A particle in a convex hexagon

The vertices are A(0, 0), B(1, 0), C(6, 1), D(7, 2), E(2, 2) and F(0, 1). Bound the lowest eigenvalue λ of the continuum −∇² with hard walls.

Bounds are rounded outwards (lower ones down, upper ones up), and mean energies are rounded up. Gaps and errors come from the printed bounds.

Each side has a linear function d that vanishes on it, and a point's distance from it is d/|∇d|.

side | function | length | value at (2, 1) | length/distance
AB | d₁ = y | 1 | 1 | 1
BC | d₂ = 5y + 1 − x | √26 | 4 | 13/2
CD | d₃ = y + 5 − x | √2 | 4 | 1/2
DE | d₄ = 2 − y | 5 | 1 | 5
EF | d₅ = x + 2 − 2y | √5 | 2 | 5/2
FA | d₆ = x | 1 | 2 | 1/2

The area is S = 9, the perimeter P = 15.749, and the last column adds up to Q = 16.000. As d₂ + 3d₄ + d₅ = 9, the inradius is R ≤ 9/(√26 + 3 + √5) ≤ 0.8709. With j = 2.4048255… the first zero of J₀, the classical inequalities for convex regions give:

name | inequality | bound
Hersch | λ ≥ (π/2R)² | 3.253
Makai | λ ≥ (πP/4S)² | 1.888
Faber–Krahn | λ ≥ πj²/S | 2.018
Pólya–Szegő | λ ≤ j²Q/2S | 5.141
Pólya | λ ≤ (πP/2S)² | 7.556

Next, |∇ψ|² = (1/13)(2∂xψ − 3∂yψ)² + (1/13)(3∂xψ + 2∂yψ)². The longest chords in these directions are (9/17)×(2, −3) (between E and (52/17, 7/17)) and 1×(3, 2) (between B and (4, 2)). On a chord t×v, the squared derivative along v costs at least π²/t², so λ ≥ π²(289/1053 + 1/13) ≥ 3.467.

Barta's bound is the infimum of −∇²φ/φ for a positive φ. With φ = d₁^0.1 d₂^0.9 d₃^0.1 d₄^0.7 d₅^0.3 d₆^0.6 that ratio is

0.09/d₁² + 2.34/d₂² + 0.18/d₃² + 0.21/d₄² + 1.05/d₅² + 0.24/d₆² − 0.9/(d₁d₂) − 0.02/(d₁d₃) + 0.14/(d₁d₄) + 0.12/(d₁d₅) − 1.08/(d₂d₃) + 6.3/(d₂d₄) + 5.94/(d₂d₅) + 1.08/(d₂d₆) + 0.14/(d₃d₄) + 0.18/(d₃d₅) + 0.12/(d₃d₆) − 0.84/(d₄d₅) − 0.36/(d₅d₆).

Exact Bernstein coefficients on 26 triangles show it to be at least 2.66. At (2, 1.1), where d = (1.1, 4.5, 4.1, 0.9, 1.8, 2), it is 2.669. This bound is below Hersch's.

Crouzeix–Raviart elements prove λ₂ ≥ 5.95, so Temple's bound is mean − variance/(5.95 − mean). The trial states are d₁d₂d₃d₄d₅d₆ times a polynomial. The mean energy and variance below belong to the polynomial that is best for Temple, and Rayleigh's upper bound has its own.

degree | terms | mean | variance | Temple | Rayleigh | gap/Rayleigh | time
0 | 1 | 5.637 | 23.4 | no bound | 5.637 | – | 8 ms
1 | 3 | 4.646 | 9.03 | no bound | 4.569 | – | 9 ms
2 | 6 | 4.836 | 5.53 | no bound | 4.464 | – | 10 ms
4 | 15 | 5.088 | 2.108 | 2.642 | 4.337 | 39% | 20 ms
6 | 28 | 5.068 | 1.561 | 3.298 | 4.312 | 24% | 30 ms
8 | 45 | 5.057 | 1.318 | 3.581 | 4.3037 | 17% | 50 ms

Lehmann–Goerisch with 921 quintic finite-element functions gives 4.297673 ≤ λ ≤ 4.297684. Measured from the latter, Temple's error at degree 8 is about 120 times Rayleigh's. At B, with 168.7°, ψ grows as r^1.07, but these polynomials as r².